Temple and Lehmann bounds for a string-breaking potential for charmonium in the s wave

In the continuum in three dimensions, H = −0.625∇² + V(r), in GeV and GeV⁻¹, for two quarks of mass 1.6, with V(r) = −0.5/r + 2(1 − e^(−0.1r)). Bound the lowest level E with ℓ = 0, using N-term polynomials in r times r e^(−0.7r) or in r² times r e^(−0.175r²) as reduced radial functions. Errors are relative to the binding energy below V(∞) = 2.

Bounds are rounded outwards (lower ones down, upper ones up), and Temple's parameter ρ is rounded down. Errors and the gap come from the printed numbers.

Temple's bound, E ≥ ⟨H⟩ − σ²/(ρ − ⟨H⟩) with σ² = ⟨H²⟩ − ⟨H⟩², follows from (H − E)(H − ρ) ≥ 0. It needs a ρ above ⟨H⟩ and no higher than the rest of this sector's spectrum. Interval arithmetic shows V ≥ 0.9301 − 1.7375/r. That Coulomb potential, a constant plus 0.625[−b/r] with b = 2.78, adds 0.625[−b²/(2n + 2)²] to that constant for n nodes. It therefore has its second level at 0.9301 + 0.625[−(2.78/4)²] ≈ 0.6282, so take ρ = 0.62. For reference, node counting gives 0.31549362 < E < 0.31549363. The tables give the N-term Ritz upper bound, that state's variance and Temple bound, and Lehmann's lower bound. Brackets give errors from the middle of the node count's interval.

For u = r e^(−0.7r), Hu/u = 0.375/r + 1.69375 − 2e^(−0.1r). ⟨1/r⟩ = 0.7 and ⟨e^(−0.1r)⟩ = 2744/3375 ≈ 0.813037, so ⟨H⟩ ≈ 0.330176. The square is 0.140625/r² + 1.2703125/r + 2.8687890625 − 1.5e^(−0.1r)/r − 6.775e^(−0.1r) + 4e^(−0.2r), so ⟨H²⟩ ≈ 0.137813 + 0.889219 + 2.868789 − 0.914667 − 5.508326 + 2.679688 ≈ 0.15252 and σ² ≈ 0.04350. Temple subtracts 0.04350/0.2898 ≈ 0.1501.
With u normalized and ru added, the matrices of 1, H and H² are S ≈ [[1, 2.14286], [2.14286, 6.12245]], H ≈ [[0.330176, 0.752316], [0.752316, 3.12607]] and G ≈ [[0.152515, 0.176304], [0.176304, 2.42766]]. From the unrounded entries, Ritz's equation is λ² − 1.25659λ + 0.304568 ≈ 0. Lehmann's bound, the best Temple bound in the span, is the root below ρ of det(G − ρH − λ(H − ρS)), here λ² − 3.19927λ + 0.795496 ≈ 0.
N | Ritz | its σ² | its Temple bound | Lehmann
1 | 0.331 (0.92%) | 0.0435 | 0.18 (8.0%) | 0.18 (8.0%)
2 | 0.328 (0.74%) | 0.0647 | 0.10 (13%) | 0.271 (2.6%)
3 | 0.31863 (0.19%) | 0.01044 | 0.283 (1.9%) | 0.3083 (0.43%)
4 | 0.31567 (0.010%) | 0.000389 | 0.3143 (0.071%) | 0.31467 (0.049%)
6 | 0.315532 (0.0023%) | 0.000485 | 0.3139 (0.095%) | 0.31519 (0.018%)
8 | 0.31549407 (0.000026%) | 1.46×10⁻⁶ | 0.3154892 (0.00026%) | 0.3154903 (0.00020%)
At N = 8 (0.1 s), the Ritz state's innermost 1% of probability carries 39% of σ², and its outermost 1% carries 38%. The node count's ρ = 0.83 would take Lehmann's bound to 0.3154921 (0.000091%).

For u = r e^(−0.175r²), Hu/u = −0.5/r + 2.65625 − 0.0765625r² − 2e^(−0.1r). ⟨1/r⟩ = √35/(5√π) ≈ 0.6675581, ⟨r²⟩ = 30/7 ≈ 4.285714 and ⟨e^(−0.1r)⟩ ≈ 0.8290014, so ⟨H⟩ ≈ 0.336343. The square is 0.25/r² − 2.65625/r + 7.0556640625 + 0.0765625r − 0.40673828125r² + 0.00586181640625r⁴ + 2e^(−0.1r)/r − 10.625e^(−0.1r) + 0.30625r²e^(−0.1r) + 4e^(−0.2r), so ⟨H²⟩ ≈ 0.17500 − 1.77320 + 7.05566 + 0.14603 − 1.74316 + 0.17944 + 1.15285 − 8.80814 + 1.02119 + 2.76615 ≈ 0.17182 and σ² ≈ 0.05869. Temple subtracts 0.05869/0.2837 ≈ 0.2069.
Adding r²u gives S ≈ [[1, 4.28571], [4.28571, 30.6122]], H ≈ [[0.336343, 1.41751], [1.41751, 17.8647]] and G ≈ [[0.171818, 0.585801], [0.585801, 14.8547]]. From the unrounded entries, Ritz's equation is λ² − 1.30755λ + 0.326612 ≈ 0. Lehmann's is λ² − 1.44002λ + 0.184040 ≈ 0.
N | Ritz | its σ² | its Temple bound | Lehmann
1 | 0.337 (1.3%) | 0.0587 | 0.12 (12%) | 0.12 (12%)
2 | 0.337 (1.3%) | 0.0579 | 0.13 (11%) | 0.14 (10%)
3 | 0.3223 (0.40%) | 0.0452 | 0.17 (8.6%) | 0.19 (7.4%)
4 | 0.3214 (0.35%) | 0.0445 | 0.17 (8.6%) | 0.19 (7.4%)
6 | 0.3186 (0.18%) | 0.0390 | 0.18 (8.0%) | 0.21 (6.3%)
8 | 0.3176 (0.13%) | 0.0355 | 0.20 (6.9%) | 0.223 (5.5%)
At N = 8 (1.5 s), the Ritz state's innermost 1% of probability carries 82% of σ², and its outermost 1% carries 1%.

With ρ = 0.62, the tables give at best 0.3154903 ≤ E ≤ 0.31549407, a gap of 0.00022%.